Barta's bound for the XXZ model on a 12-site fragment of the kagome lattice

For 12 spins 1/2, H = Σ (−SᵢˣSⱼˣ − SᵢʸSⱼʸ − 0.5 SᵢᶻSⱼᶻ) over 16 bonds: 1–2, 1–3, 2–3, 3–6, 3–7, 4–8, 4–9, 5–6, 5–10, 6–7, 6–10, 7–8, 7–11, 8–9, 8–11, 11–12. Bound the lowest energy E with total Sᶻ = 0, and the step from E to the lowest energy with Sᶻ = 1.

Bounds are rounded outwards (lower ones down, upper ones up) unless marked “about”, and the stars' minima are rounded down. Errors and the step's range come from the printed bounds.

Every exchange element is −1/2, though the graph has odd loops, so E ≥ min Hψ/ψ for any ψ > 0 on the 924 configurations with 6 spins down. If a counts antiparallel bonds, ψ = 1 has Hψ/ψ = −2 − 0.25a. As a is at most 11 and averages 16×2×6×6/(12×11) = 96/11, −4.75 ≤ E ≤ −4.181.

Take ψ = tᵃ with t = 1.07. Exchanging an antiparallel bond's spins adds −½t^(the change in a) to the diagonal energy. The worst configuration at each a:
a | configurations | down spins of the worst | Hψ/ψ
11 | 204 | {1,3,4,5,7,11} | 0.75 − ½(8 + t⁻¹ + 2t⁻²) ≥ −4.591
10 | 146 | {1,3,4,5,7,8} | 0.5 − ½(2t + 7 + t⁻²) ≥ −4.507
9 | 176 | {1,2,4,5,8,11} | 0.25 − ½(4t² + t + 4) ≥ −4.575
8 | 172 | {1,3,4,6,7,8} | −½(t³ + 3t² + t + 3) ≥ −4.365
7 | 100 | {1,3,6,7,8,11} | −0.25 − ½(6t² + 1) ≥ −4.185
6 | 88 | {3,4,6,7,8,9} | −0.5 − ½(2t³ + 4t²) ≥ −4.015
5 | 24 | {1,2,3,7,8,11} | −0.75 − ½(2t⁴ + 3t²) ≥ −3.779
4 | 12 | {1,2,3,4,8,9} | −1 − ½(t⁴ + t³ + 2t²) ≥ −3.413
2 | 2 | {1,2,3,5,6,10} | −1.5 − ½(2t⁴) ≥ −2.811
So E ≥ −4.591. Raising t worsens the row a = 9, and lowering it a = 11. Numerically, those values of a hold 20% and 43% of the true state's weight.

For comparison, a star of d bonds with Sᶻ = m has its lowest level at −Δ/4 − ½√((d+1)²/4 + (Δ² − 1)m²) if |m| ≤ (d − 1)/2, where Δ = −0.5 is the zz coupling. Its polarized states, at Δd/4, lie higher. H is half the sum of the stars of 1, 2, 3 and 4 bonds around every site, with the minima 0.125 − 2/4, 0.125 − ½√(1.5² − 0.75×0.5²), 0.125 − 4/4 and 0.125 − ½√(2.5² − 0.75×0.5²), so E ≥ ½(−0.375 − 6×0.594 − 0.875 − 4×1.107) = −4.621.

The eigenvector certifies −4.35139 ≤ E ≤ −4.35138. Barta's and Rayleigh's bounds, each optimized, with parameters counted after symmetry and errors relative to that upper end:
  tᵃ (1 parameter): −4.586 (5.4%) and −4.291 (1.4%)
  a factor per bond (10 parameters): −4.481 (3.0%) and −4.339 (0.28%)
  + pairs at distance 2 (17 parameters): −4.384 (0.75%) and −4.3474 (0.091%)
  + all pairs (19 parameters): −4.370 (0.43%) and −4.35117 (0.0048%)
Rayleigh's best t is about 1.150, and at its unrounded value Barta's bound is about −5.0.

With 5 spins down, such functions give [−4.318, −4.28933]. So by them alone the step lies between −4.318 + 4.35117 = 0.03317 and −4.28933 + 4.37 = 0.08067. That sector's eigenvector certifies [−4.28962, −4.28961], and the two eigenvectors narrow the difference to [0.06176, 0.06178].